The Ising ferromagnet in a field on the medial bow-tie lattice, from its Lee–Yang zeros

The infinite medial bow-tie lattice has sites A to E in each cell (r₁,r₂). The bonds are A–B, A–C, A–D(0,−1), A–E(0,−1), B–C, B–C(−1,0), B–D, C–E, D–E, D–E(−1,0) and their translates, where a bare letter means cell 0. Relative to all spins up, each bond of unlike spins has weight u = e^(−2βJ) = 1/2, and each down spin z = e^(−2βh) = 1/3. Bound p = lim (ln Z)/N per site.

Bounds, including that on the zeros' angle, are rounded outwards (lower ones down, upper ones up). Gaps come from the printed numbers.

By Lee and Yang all zeros lie at z = e^(iθ), so p is the mean of g(x) = ½ ln(4/9 + (1/3)x) over x = 2 − 2cos θ in [0, 4], and g's derivatives alternate in sign. The cluster expansion p = Σ bₖzᵏ gives cₖ = ⟨cos kθ⟩ = −k bₖ, and then ⟨x⟩ = 2 − 2c₁, ⟨x²⟩ = 6 − 8c₁ + 2c₂, and so on.

A cell has five sites of coordination 4, ten bonds, two triangles and two four-rings. Expanding the density of down spins on Weitz's tree of self-avoiding walks gives:
b₁ = u⁴, so c₁ = −1/16
b₂ = 2u⁶ − (5/2)u⁸, so c₂ = −11/256
b₃ = (2/5)u⁶ + (24/5)u⁸ − (74/5)u¹⁰ + (149/15)u¹², so c₃ ≈ −0.03892
b₄ = (14/5)u⁸ + (42/5)u¹⁰ − 67u¹² + (518/5)u¹⁴ − (961/20)u¹⁶, so c₄ ≈ −0.03349
b₅ = (3/5)u⁸ + (66/5)u¹⁰ − (56/5)u¹² − (1194/5)u¹⁴ + (3533/5)u¹⁶ − (3648/5)u¹⁸ + (1297/5)u²⁰, so c₅ ≈ −0.03085
b₆ = (1/5)u⁸ + (28/5)u¹⁰ + 45u¹² − 218u¹⁴ − (2614/5)u¹⁶ + (55504/15)u¹⁸ − (33561/5)u²⁰ + 5204u²² − (45067/30)u²⁴, so c₆ ≈ −0.02891
The next cₖ are about −0.0269, −0.0256, −0.0239, −0.0228, −0.0217.

For k = 0, 1, …, the moments mₖ = ⟨xᵏ⟩ begin 1, 17/8, 821/128, 219517/10240, then about 75.1494, 270.832. The means of (4 − x)xᵏ begin 15/8, 267/128, 43203/10240, 1736607/163840, then about 29.7659. These means, and the rules and series below, use the unrounded cₖ.

A Gauss, Radau or Lobatto rule replaces the spectrum by a few weighted nodes with the same moments up to order K, fixing none, one or both ends of x's range as nodes. The others are the roots of a polynomial that is orthogonal under the weight which vanishes at those ends. The rule integrates a Hermite interpolant of g, whose remainder has one sign, so rules with a node at 0 give lower bounds and the others upper bounds.
K = 1: Lobatto gives (15/32) g(0) + (17/32) g(4) ≈ −0.1901 + 0.1528, so p ≥ −0.038.
   Gauss gives g(17/8), so p ≤ 0.072.
K = 2: Radau gives (243/821) g(0) + (578/821) g(821/272) ≈ −0.1200 + 0.1309, so p ≥ 0.010.
   Radau gives (50/77) g(89/80) + (27/77) g(4) ≈ −0.066 + 0.101, so p ≤ 0.035.
K = 3: Lobatto gives 0.21092 g(0) + 0.52155 g(2.0226) + 0.26753 g(4) ≈ −0.08552 + 0.02924 + 0.07696, so p ≥ 0.0206.
   Gauss, from the roots of 80x² − 329x + 186, gives 0.4751 g(0.6767) + 0.5249 g(3.436) ≈ −0.0951 + 0.1217, so p ≤ 0.0266.
K = 4: Radau, from the roots of 178560x² − 897800x + 908573, gives 0.16074 g(0) + 0.41283 g(1.404) + 0.42643 g(3.624) ≈ −0.0652 − 0.0189 + 0.1071, so p ≥ 0.0230.
   Radau, from the roots of 48000x² − 149320x + 58111, gives 0.3711 g(0.4560) + 0.41616 g(2.6548) + 0.21274 g(4) ≈ −0.09589 + 0.05924 + 0.06120, so p ≤ 0.0246.
K = 5: Lobatto, from the roots of x² − 4.0308435x + 3.0714697, gives 0.127786 g(0) + 0.34060 g(1.0202) + 0.3526826 g(3.010638) + 0.17893 g(4) ≈ −0.051813 − 0.041331 + 0.065277 + 0.051475, so p ≥ 0.02360.
   Gauss, from the roots of 4615680x³ − 28207920x² + 44049745x − 11625634, gives 0.30230 g(0.32982) + 0.343886 g(2.04234) + 0.353812 g(3.73917) ≈ −0.08916 + 0.02029 + 0.09291, so p ≤ 0.02404.

Gaps are relative to the last row's midpoint, p ≈ 0.0238, and K = 9 is skipped.
K | p ≥ | p ≤ | gap/p
6 | 0.02377 | 0.02390 | 0.55%
7 | 0.023819 | 0.023856 | 0.16%
8 | 0.023833 | 0.023844 | 0.046%
10 | 0.02383823 | 0.02383918 | 0.0040%
11 | 0.02383858 | 0.02383888 | 0.0013%
These rules and 11 exact moments took 2 s. Up to K = 1 the lower rules don't beat the trivial p ≥ 0. The cluster expansion begins 1/48 + 11/4608 + 797/1658880 + 2195/21233664 ≈ 0.02380. Over a range of z, until the bounds grow wide, K = 8 gives:
z | p ≥ | p ≤
1/10 | 0.006478 | 0.006479
1/4 | 0.017210 | 0.017212
1/3 | 0.023833 | 0.023844
1/2 | 0.03887 | 0.03926
3/4 | 0.062 | 0.076

The magnetization is M = ⟨(8/9)/(4/9 + (1/3)x)⟩. That function's derivatives have the opposite signs, so the K = 11 rules swap sides and give 0.9447026 ≤ M ≤ 0.9447096. The lowest node of the upper rule for p, x = 0.0993, proves that zeros come within 0.317 radians of z = 1.